Ground-state bootstrap of two coupled Kerr oscillators with three-photon driving

Bosonic modes a and b have, with no cut-off on the number of quanta,
  H = a†²a² − a†a − (a†³ + a³) + 2b†²b² − 4b†b − 0.5(a†b + b†a).
Bound its lowest eigenvalue E₀ on both sides.

Bounds, including derived ones, are rounded outwards (lower ones down, upper ones up). Widths, growth factors and percentages come from the printed numbers, and keep two significant digits.

H conserves a†a + b†b modulo 3. Means are taken in a ground state, averaged over all phase rotations that fix H and complex conjugation, so they are real. The equations of motion are
  [a, H] = 2a†a² − 3a†² − a − 0.5b
  [b, H] = 4b†b² − 0.5a − 4b
Stationarity, ⟨[O, H]⟩ = 0, gives
  O = a†b: −2⟨a†b†a²⟩ + 4⟨b†²ab⟩ + 3⟨a²b⟩ − 0.5⟨a†a⟩ − 3⟨b†a⟩ + 0.5⟨b†b⟩ = 0
  O = a³: 6⟨a†a⁴⟩ − 9⟨a†²a²⟩ + 3⟨a³⟩ − 1.5⟨a²b⟩ − 18⟨a†a⟩ − 6 = 0
No operator lowers the ground energy, so ⟨O†[H, O]⟩ ≥ 0:
  O = a: −2⟨a†²a²⟩ + 3⟨a³⟩ + ⟨a†a⟩ + 0.5⟨b†a⟩ ≥ 0
  O = a†: 2⟨a†²a²⟩ − 3⟨a³⟩ + 3⟨a†a⟩ − 0.5⟨b†a⟩ − 1 ≥ 0
  O = b: −4⟨b†²b²⟩ + 0.5⟨b†a⟩ + 4⟨b†b⟩ ≥ 0
  O = b†: 4⟨b†²b²⟩ − 0.5⟨b†a⟩ + 4⟨b†b⟩ − 4 ≥ 0
  O = a†a: 9⟨a³⟩ + 0.5⟨b†a⟩ ≥ 0
  O = a†b: 2⟨a†²b†a²b⟩ − 4⟨a†b†²ab²⟩ − 3⟨b†a³b⟩ + 0.5⟨a†b†a²⟩ + 7⟨a†b†ab⟩ − 0.5⟨b†²ab⟩ − 4⟨b†²b²⟩ + 0.5⟨b†a⟩ + 3⟨b†b⟩ ≥ 0

For a short certificate, H equals −13.7 + Σ v†Gv, where the positive pivots of G's Gaussian elimination show that it is a sum of squares:
  v = (b†b, b†a, a†b, a†a, 1), G = [2, −0.18, 0.18, −0.052, −3.045; −0.18, 0.042, 0, 0.07, −0.08; 0.18, 0, 0.036, 0.016, −0.436; −0.052, 0.07, 0.016, 0.32, −1.431; −3.045, −0.08, −0.436, −1.431, 12.146], pivots ≈ 2.0, 0.026, 0.0096, 0.11, 0.13
    v†Gv = 0.32a†²a² + 0.086(a†²ab + a†b†a²) − 0.026a†b†ab + 2b†²b² − 2.5a†a − 0.68(a†b + b†a) − 4.054b†b + 12.146
  v = (ab, a², b†, a†), G = [0.026, −0.086, 0, 0.12; −0.086, 0.68, −0.12, −1; 0, −0.12, 0.054, 0.18; 0.12, −1, 0.18, 1.5], pivots ≈ 0.026, 0.40, 0.018, 0.026
    v†Gv = 0.68a†²a² − 0.086(a†²ab + a†b†a²) + 0.026a†b†ab − (a†³ + a³) + 1.5a†a + 0.18(a†b + b†a) + 0.054b†b + 1.554
So E₀ ≥ −13.7. With squares only, the optimum has ⟨(b†b − 1)(b†b − 2)⟩ = −0.044, which no whole number of quanta allows. Imposing the sign of such products, near the mean numbers that diagonalization gives for the Kerr modes and their total, closes 0.35% of its distance from the best upper bound found below.

By themselves, squares O†O with O above degree 2 add nothing, since their leading terms can't cancel. They count in the rows that impose both ⟨O†O⟩ ≥ 0 and ⟨O†[H, O]⟩ ≥ 0, which do not use the products. The table has the least and greatest ⟨H⟩ that the constraints allow, for all O up to a degree, from exactly checked semidefinite duals. The width between them is relative to 2.22, the best upper bound's gain over the best coherent state, whose energy is about −8.319.

constraints | free moments | lower | upper | width | seconds
squares only | 13 | −13.1183 | none | — | 0.04
squares and such products | 13 | −13.1092 | none | — | 0.09
both, degree 2 | 21 | −13.116 | −2.35 | 4.8 | 0.09
both, degree 3 | 52 | −11.36 | −6.42 | 2.2 | 0.3
both, degree 4 | 93 | −10.547 | −10.21 | 0.15 | 2
both, degree 5 | 145 | −10.53415181 | −10.439 | 0.043 | 16

A trial state with 30 oscillator states a mode gives E₀ ≤ −10.53415170. With constraints left out at degree 4, each bound's distance from the opposite end of the best interval, [−10.53415181, −10.53415170], grows by the factor in brackets:

restriction | lower | upper
O above degree 2 only annihilates | −12.83 (×180) | −3.14 (×23)
O above degree 2 has at most one creation operator | −12.07 (×120) | −8.37 (×6.7)
no O above degree 2 mixes modes | −10.73 (×15) | −8.76 (×5.5)
⟨O†[H, O]⟩ ≥ 0 only to degree 3, stationarity kept | −10.558 (×1.9) | −10.04 (×1.5)
⟨O†O⟩ only to degree 3 | −11.27 (×57) | −8.02 (×7.8)

With ⟨H⟩ at most the trial state's energy, the constraints bound other means, beside uncertified values.

mean of | certified at degree 4 | an optimum with squares only
a†a | [3.12, 3.27] | 4.17
b†b | [1.576, 1.645] | 1.61
a†²a² | [11.10, 11.63] | 13.62
a†b + b†a | [3.51, 3.66] | 3.62
a†b†ab | [4.82, 5.22] | 6.52

The best coherent state, rounded to a = 1.9 and b = 1.1, gives E₀ ≤ −8.297. On the Fock states |1, 2⟩, |2, 1⟩, |4, 2⟩, |5, 1⟩, |7, 2⟩,
  H = [−5, −1, −2√6, 0, 0; −1, −4, 0, −2√15, 0; −2√6, 0, 4, −0.5√10, −√210; 0, −2√15, −0.5√10, 11, 0; 0, 0, −√210, 0, 31],
and the vector (1, 0.68, 0.69, 0.32, 0.25) gives E₀ ≤ −9.0. The ratio ⟨a†²a²⟩/⟨a†a⟩² is in [1.03, 1.20], so the quanta are bunched.